Two-electron density-matrix bounds for singlet phenylcarbene (C₇H₆), (8e, 8o)

The model geometry, chosen for the singlet, is C1, with these bond lengths in Å: C1–C2 1.39; C2–C3 1.42; C2–C7 1.42; C3–C4 1.37; C4–C5 1.39; C5–C6 1.39; C6–C7 1.38; C1–H1 1.09; C3–H2 1.08; C4–H3 1.08; C5–H4 1.08; C6–H5 1.08; C7–H6 1.08. Angles: C7–C2–C3 118°, C1–C2–C3 123°, C4–C3–C2 121°, C6–C7–C2 121°, H2–C3–C2 118°, H6–C7–C2 119°, H1–C1–C2 115°, H3–C4–C3 120°, H5–C6–C7 120°, H4–C5–C4 120°. Dihedrals: C7–C2–C3–C4 0°, C1–C2–C3–C4 165°, C6–C7–C2–C3 5°, C5–C4–C3–C2 −4°, H2–C3–C2–C7 177°, H6–C7–C2–C3 180°, H1–C1–C2–C3 151°, H3–C4–C3–C2 178°, H5–C6–C7–C2 177°, H4–C5–C4–C3 −178°. H is the Coulomb Hamiltonian of 8 electrons in the 8 natural orbitals of a singlet CASSCF/6-31G solution, with 20 inner orbitals kept full. This finite model is defined by its integrals in double precision, and its lower bounds say nothing about the continuum.

Orbitals (main atomic weights):
1: σ(C2–C7, C7–H6); C7 2s 27%, C7 2p 24%, H6 1s 23%
2: σ(C2–C7, C7–H6); C7 2p 51%, H6 1s 21%
3: π(C1–C2, C2–C7); C2 2p 37%, C7 2p 26%, C1 2p 19%
4: nonbonding; C1 2p 49%, C1 2s 26%
5: nonbonding; C1 2p 72%, C7 2p 18%
6: π*(C1–C2, C2–C7); C2 2p 38%, C7 2p 27%, C1 2p 19%
7: σ*(C2–C7, C7–H6); C7 2s 32%, H6 1s 26%, C2 2p 16%
8: σ*(C2–C7, C7–H6); C7 2p 43%, H6 1s 29%

The determinant Φ with occupations |22220000⟩ lies at −268.3325 hartree. E is H's lowest singlet eigenvalue, in millihartree (mEh) from there, and −E will be called the correlation energy. How closely does each positivity condition bound E, and what does it forbid?

Energy bounds are rounded outwards (lower ones down, upper ones up). The gaps and percentages that follow come from the printed numbers, and are rounded down where marked ≥.

⟨H⟩ is linear in the one- and two-electron density matrices (the moments), so its minimum under conditions that every state obeys is a lower bound, here certified in interval arithmetic. The minimizing moments are called the optimum. With annihilators a, occupations n = a†a and their total N, ⟨B†B⟩ ≥ 0 for any linear combination B of monomials aa (D), a†a† (Q) or a†a (G). For aaa (T1) or a†aa (T2), the three-electron terms cancel in ⟨B†B + BB†⟩ ≥ 0. The moments are spin-invariant, and obey the sum rules ⟨X(N − 8)⟩ = ⟨XS_z⟩ = 0 for X = 1 or a†a. So the 8 electrons form 10 singlet and 18 triplet pairs, as do the 8 holes. The 1,108 distinct moments fill blocks of these sizes.
operators | size
D, Q, spin 0 | 36
D, Q, spin 1 | 28
G, spin 0 | 64
G, spin 1 | 64
T1, spin 1/2 | 168
T1, spin 3/2 | 56
T2, spin 1/2 | 512
T2, spin 3/2 | 224

H couples Φ by V = 58 mEh to a function with occupations |22202000⟩ that lies Δ = 300 above it, so those two alone reach about Δ/2 − √(V² + Δ²/4) = −11. Full CI (1,764 singlet functions) gives a state Ψ with the leading weights |22220000⟩ 0.910, |22202000⟩ 0.040, |22111100⟩ 0.014, |22020200⟩ 0.0059, |11220011⟩ 0.0047, |20220002⟩ 0.0029 and occupations 1.982, 1.978, 1.959, 1.896, 0.106, 0.040, 0.020, 0.018. Ψ proves E ≤ −79.407 and is numerically exact, so a lower bound's gap to that is its own slack. Among cheaper upper bounds, CISD (153 functions) gives −74.5, CISDT (569 functions) gives −74.9 and CISDTQ (1,195 functions) gives −79.299.

In the ladder, Pauli caps each spin orbital at one electron. An eigenvalue is the least value of a condition's mean square over B with coefficients of norm 1, and the last column has those below −10⁻⁵ of the next two conditions, at each optimum.
conditions | E ≥ | gap | gap over −E | seconds | eigenvalues
D | −3686 | 3606.593 | 4542% | 0.4 | Q −3.0, G −12
D+Pauli | −3027 | 2947.593 | 3712% | 0.4 | Q −1.0, G −6.0
DQ | −981 | 901.593 | 1135% | 0.4 | G −2.6, T1 −0.50
DG | −97.15 | 17.743 | 22% | 0.6 | Q −0.048, T1 −0.047
DQG | −91.28 | 11.873 | 15% | 0.7 | T1 −0.010, T2 −0.015
DQG+T1 | −82.54 | 3.133 | 3.9% | 1.6 | T2 −0.0031
DQG+T2 | −79.728 | 0.321 | 0.40% | 16 | T1 −0.00004
DQG+T1+T2 | −79.725 | 0.318 | 0.40% | 18 | –

D alone lets orbital 1 [σ(C2–C7, C7–H6)] hold 3.60 electrons, and Pauli closes 18% of the D gap.

The D+Pauli optimum violates Q, for example on orbitals 1, 2 [σ(C2–C7, C7–H6)]. For B = a†₁↑a†₂↓, B†B = (1−n₁↑)(1−n₂↓) = 1 − n₁↑ − n₂↓ + n₁↑n₂↓ has the mean 0.003 in Ψ, but −0.760 in that optimum. In all, Q closes 69% of the D+Pauli gap. Imposing this inequality alone gives E ≥ −2770, or 13% of the gain from Q. All of Q on these 2 orbitals gives E ≥ −2479, or 27% of that gain.

The DQ optimum violates G, for example on orbitals 1 [σ(C2–C7, C7–H6)], 4 [nonbonding] and 7 [σ*(C2–C7, C7–H6)]. Take B₁ = a†₄↑a₁↓ and B₂ = a†₄↑a₇↓.
rounded mean of | Ψ | DQ
B₁†B₁ = n₁↓(1−n₄↑) = n₁↓ − n₁↓n₄↑ | 0.051 | 0.053
B₂†B₂ = (1−n₄↑)n₇↓ = n₇↓ − n₄↑n₇↓ | 0.001 | −0.034
B₁†B₂ = (1 − n₄↑)a†₁↓a₇↓ | 0.000 | 0.399
The last column's −0.034 for B₂ is already impossible, and the cross term makes it worse. For B = B₁ − B₂, ⟨B†B⟩ = 0.053 − 0.034 − 2×0.399 = −0.779, against 0.052 in Ψ. In all, G closes 99% of the DQ gap. Imposing this 2×2 block alone gives E ≥ −976, or 0.6% of the gain from G. All of G on these 3 orbitals gives E ≥ −956, or 2.8% of that gain.

The DG optimum violates Q, for example on orbitals 3 [π(C1–C2, C2–C7)] and 4, 5 [nonbonding]. Take B₁ = a†₅↑a†₅↓, B₂ = a†₄↑a†₄↓ and B₃ = a†₃↑a†₃↓.
rounded mean of | Ψ | DG
B₁†B₁ = (1−n₅↑)(1−n₅↓) = 1 − n₅↑ − n₅↓ + n₅↑n₅↓ | 0.938 | 0.910
B₂†B₂ = (1−n₄↑)(1−n₄↓) = 1 − n₄↑ − n₄↓ + n₄↑n₄↓ | 0.042 | 0.051
B₃†B₃ = (1−n₃↑)(1−n₃↓) = 1 − n₃↑ − n₃↓ + n₃↑n₃↓ | 0.009 | 0.021
B₁†B₂ = a₅↓a₅↑a†₄↑a†₄↓ = a†₄↑a†₄↓a₅↓a₅↑ | −0.196 | −0.227
B₁†B₃ = a₅↓a₅↑a†₃↑a†₃↓ = a†₃↑a†₃↓a₅↓a₅↑ | −0.041 | −0.086
B₂†B₃ = a₄↓a₄↑a†₃↑a†₃↓ = a†₃↑a†₃↓a₄↓a₄↑ | 0.010 | −0.008
For B = B₁ + 3B₂ + 2B₃, the last column gives ⟨B†B⟩ = 0.910 + 9×0.051 + 4×0.021 − 6×0.227 − 4×0.086 − 12×0.008 = −0.349, against 0.132 in Ψ. In all, Q closes 33% of the DG gap. Imposing this 3×3 block alone gives E ≥ −96.46, or 12% of the gain from Q. All of Q on these 3 orbitals gives E ≥ −96.40, or 13% of that gain.

The DQG optimum violates T1, for example on orbitals 1, 2 [σ(C2–C7, C7–H6)] and 7, 8 [σ*(C2–C7, C7–H6)]. Take B₁ = a₈↑a₁↓a₁↑ and B₂ = a₇↑a₂↑a₁↓ (braces are anticommutators).
rounded mean of | Ψ | DQG
{B₁†, B₁} = n₁↑n₁↓n₈↑ + (1−n₁↑)(1−n₁↓)(1−n₈↑) = 1 − n₁↑ − n₁↓ − n₈↑ + n₁↑n₁↓ + n₁↑n₈↑ + n₁↓n₈↑ | 0.0089 | 0.0130
{B₂†, B₂} = n₁↓n₂↑n₇↑ + (1−n₁↓)(1−n₂↑)(1−n₇↑) | 0.0052 | 0.0021
{B₁†, B₂} = −[n₁↓ + (1−n₁↓)]a†₁↑a†₈↑a₇↑a₂↑ = −a†₁↑a†₈↑a₇↑a₂↑ | 0.0061 | 0.0067
In the last column the cross term's size exceeds the Cauchy–Schwarz limit √(0.0130×0.0021) = 0.0052. For B = B₁ − 2B₂, ⟨B†B + BB†⟩ = 0.0130 + 4×0.0021 − 4×0.0067 = −0.0054, against 0.0053 in Ψ. In all, T1 closes 74% of the DQG gap. Imposing this 2×2 block alone gives E ≥ −91.17, or 1.3% of the gain from T1. All of T1 on these 4 orbitals gives E ≥ −90.65, or 7.2% of that gain.

The DQG optimum violates T2, for example on orbitals 3 [π(C1–C2, C2–C7)], 5 [nonbonding] and 6 [π*(C1–C2, C2–C7)]. Take B₁ = a†₃↓a₆↑a₅↑ and B₂ = a†₅↓a₆↑a₃↑.
rounded mean of | Ψ | DQG
{B₁†, B₁} = (1−n₃↓)n₅↑n₆↑ + n₃↓(1−n₅↑)(1−n₆↑) = n₃↓ − n₃↓n₅↑ − n₃↓n₆↑ + n₅↑n₆↑ | 0.9253 | 0.9209
{B₂†, B₂} = n₃↑(1−n₅↓)n₆↑ + (1−n₃↑)n₅↓(1−n₆↑) | 0.0054 | 0.0008
{B₁†, B₂} = −[n₆↑ + (1−n₆↑)]a†₅↑a†₅↓a₃↓a₃↑ = −a†₅↑a†₅↓a₃↓a₃↑ | 0.0407 | 0.0533
In the last column the cross term's size exceeds the Cauchy–Schwarz limit √(0.9209×0.0008) = 0.0271. For B = B₁ − 12B₂, ⟨B†B + BB†⟩ = 0.9209 + 144×0.0008 − 24×0.0533 = −0.2431, against 0.7261 in Ψ. In all, T2 closes 97% of the DQG gap. Imposing this 2×2 block alone gives E ≥ −91.25, or 0.3% of the gain from T2. All of T2 on these 3 orbitals gives E ≥ −91.19, or 0.8% of that gain.

T2 closes 90% of the DQG+T1 gap. Its eigenvalue −0.0031 at that optimum belongs to B = 0.32 n₆↓a₃↑ + 0.32 n₆↑a₃↑ + 0.23 a†₅↓a₆↓a₄↑ − 0.21 n₄↓a₃↑ + 0.18 a†₅↑a₆↑a₄↑ + …

The optima's moments, here and above, are uncertified. In this selection, n with no arrow counts both spins, and S is an orbital's spin.
rounded mean of | Ψ | DQG+T1+T2 | DQG+T1 | DQG | DQ
n₁ | 1.982 | 1.982 | 1.981 | 1.977 | 1.255
n₂ | 1.978 | 1.978 | 1.974 | 1.976 | 1.258
n₃ | 1.959 | 1.959 | 1.956 | 1.946 | 1.302
n₄ | 1.896 | 1.895 | 1.889 | 1.869 | 1.095
n₅ | 0.106 | 0.107 | 0.118 | 0.137 | 0.962
n₆ | 0.040 | 0.041 | 0.042 | 0.049 | 0.642
n₇ | 0.020 | 0.020 | 0.021 | 0.024 | 0.739
n₈ | 0.018 | 0.019 | 0.019 | 0.023 | 0.747
a†₅↑a†₅↓a₄↓a₄↑ | −0.196 | −0.196 | −0.198 | −0.207 | −0.010
a†₆↑a†₆↓a₃↓a₃↑ | −0.079 | −0.080 | −0.083 | −0.106 | −0.078
a†₈↑a†₈↓a₂↓a₂↑ | −0.056 | −0.056 | −0.060 | −0.066 | 0.091
S₃·S₄ | −0.009 | −0.009 | −0.008 | −0.007 | −0.008
S₅·S₆ | −0.009 | −0.009 | −0.008 | −0.009 | 0.094

So −79.725 ≤ E ≤ −79.407. CISD provably holds at least 74.5/91.28 ≥ 81.6% of the correlation energy by DQG, and 74.5/79.725 ≥ 93.4% by DQG+T1+T2.